The one-dimensional soft-Coulomb model of [H–H–He–H–H]²⁺

Four electrons on a continuous line repel by w(r) = 1/√(r² + 1), in atomic units. Fixed nuclei of charges 1, 1, 2, 1 and 1 at x = −8, −4, 0, 4 and 8 attract each with v(x) = −1/√((x + 8)² + 1) − 1/√((x + 4)² + 1) − 2/√(x² + 1) − 1/√((x − 4)² + 1) − 1/√((x − 8)² + 1). E is the lowest singlet, and E′ the second singlet. Nuclear repulsion is not included.

Bounds, including those on v, orbital energies and Onsager's cost, are rounded outwards (lower ones down, upper ones up). Gaps and the percentage recovered come from the printed numbers.

Cutting the line at ±16 with Neumann conditions can only lower E, and v ≥ −0.424 outside. With one, two, three or four electrons out there, their repulsion dropped and the rest bounded as below, the energy is at least −4.989 − 0.424 = −5.413, −3.801 − 2 × 0.424 = −4.649, −2.242 − 3 × 0.424 = −3.514 or −4 × 0.424 = −1.696. So a lower bound for |x| < 16 holds on the whole line, up to −5.413.

At the nuclei, v(0) = −1/√65 − 1/√17 − 2 − 1/√17 − 1/√65 = −2.733, v(4) = −1/√145 − 1/√65 − 2/√17 − 1 − 1/√17 = −1.935 and v(8) = −1/√257 − 1/√145 − 2/√65 − 1/√17 − 1 = −1.636. Inside the cuts, orbitals 1 to 6 have energies of at least −2.242, −1.726, −1.641, −1.456, −1.353, −1.296. Dropping w gives E ≥ −2 × 2.242 − 2 × 1.726 = −7.936.

Onsager: w is positive definite, so the four electrons with countercharges 0.4, 0.7, 1.3, 0.7 and 0.4 at −8, −4, 0, 4 and 8 have energy ≥ 0, self-terms included. In place of their repulsion, v becomes −0.6/√((x + 8)² + 1) − 0.3/√((x + 4)² + 1) − 0.7/√(x² + 1) − 0.3/√((x − 4)² + 1) − 0.6/√((x − 8)² + 1), at a cost of ½(4 + 0.4² + 0.7² + 1.3² + 0.7² + 0.4²)w(0) + 2.38w(4) + 1.53w(8) + 0.56w(12) + 0.16w(16) ≤ 4.319. The new levels inside the cuts give E ≥ −2 × 0.759 − 2 × 0.632 − 4.319 = −7.101, recovering 43% of w's effect (about 1.94).

A preliminary trial state gives E ≤ −5.98. Bazley's inequality w ≥ P[P(w + c)⁻¹P]⁻¹P − c holds for any projection P and shift c > 0. If P keeps the orbital products with energy under the cutoff −5.98 + 6c, all others stay at or above −5.98, and a finite matrix gives the bound. Projected singly, the pairs in the orbitals (1,1,2,2), even or odd under exchange, would trade means for harmonic means:
pair | number | ⟨w⟩ | 1/⟨1/(w + 0.05)⟩ − 0.05
(1,1) even | 1 | 0.740 | 0.670
(1,2) odd | 3 | 0.402 − 0.049 ≈ 0.353 | 0.305
(1,2) even | 1 | 0.402 + 0.049 ≈ 0.451 | 0.355
(2,2) even | 1 | 0.412 | 0.276
First order is about −7.936 + 0.740 + 3 × 0.353 + 0.451 + 0.412 ≈ −5.274. The cutoff −5.68 keeps 372 singlets and gives −6.011. The best trial state's main configurations in the first eight orbitals have these uncertified weights.
orbitals | energy | in that matrix's lowest state | in the best trial state
(1,1,3,5) | −2 × 2.242 − 1.641 − 1.353 = −7.478 | 0.2191 | 0.2142
(1,1,2,4) | −2 × 2.242 − 1.726 − 1.456 = −7.666 | 0.1835 | 0.1823
(1,1,3,3) | −2 × 2.242 − 2 × 1.641 = −7.766 | 0.1329 | 0.1306
(1,1,4,4) | −2 × 2.242 − 2 × 1.456 = −7.396 | 0.1126 | 0.1110
(1,1,5,5) | −2 × 2.242 − 2 × 1.353 = −7.190 | 0.0816 | 0.0797
(1,1,2,6) | −2 × 2.242 − 1.726 − 1.296 = −7.506 | 0.0733 | 0.0726
(1,1,4,6) | −2 × 2.242 − 1.456 − 1.296 = −7.236 | 0.0729 | 0.0710
all others | – | 0.1241 | 0.1386

Rayleigh–Ritz with walls at ±16 gives upper bounds, and gaps are relative to w's effect, 1.94.
c | cutoff | Neumann states | lower | upper | gap | time
0.05 | −5.68 | 372 | −6.011 | −5.996 | 0.77% | 0.45 s
0.2 | −4.78 | 1307 | −6.0037 | −5.9989 | 0.25% | 1.9 s
With fewer states, Neumann cuts at ±10 give −6.038 inside and −5.930 outside, and walls there give −5.976. Neumann cuts at ±12 give −6.012 inside and −5.634 outside, and walls there give −5.995. Altogether −6.0037 ≤ E ≤ −5.9989.

The same method encloses the other state.
state | bound without w (inside the cuts) | main orbitals and weight | lower | upper | minus E
second singlet | −7.851 | (1,1,2,5), 36% | −5.8843 | −5.8801 | [0.1146, 0.1236]

Moving the five nuclei gives:
spacings | nuclear repulsion | that plus E | E′ − E
3, 3, 3, 3 | 6w(3) + 5w(6) + 2w(9) + w(12) = 3.0233 | [−3.7958, −3.7902] | [0.1921, 0.2038]
3.5, 3.5, 3.5, 3.5 | 6w(3.5) + 5w(7) + 2w(10.5) + w(14) = 2.6163 | [−3.7512, −3.7423] | [0.1501, 0.1664]
4, 4, 4, 4 | 6w(4) + 5w(8) + 2w(12) + w(16) = 2.30386 | [−3.6999, −3.6950] | [0.1146, 0.1236]
4.5, 4.5, 4.5, 4.5 | 6w(4.5) + 5w(9) + 2w(13.5) + w(18) = 2.0570 | [−3.666, −3.649] | [0.070, 0.103]
5.5, 5.5, 5.5, 5.5 | 6w(5.5) + 5w(11) + 2w(16.5) + w(22) = 1.6924 | [−3.610, −3.590] | [0.021, 0.061]
The total rises at each step outwards.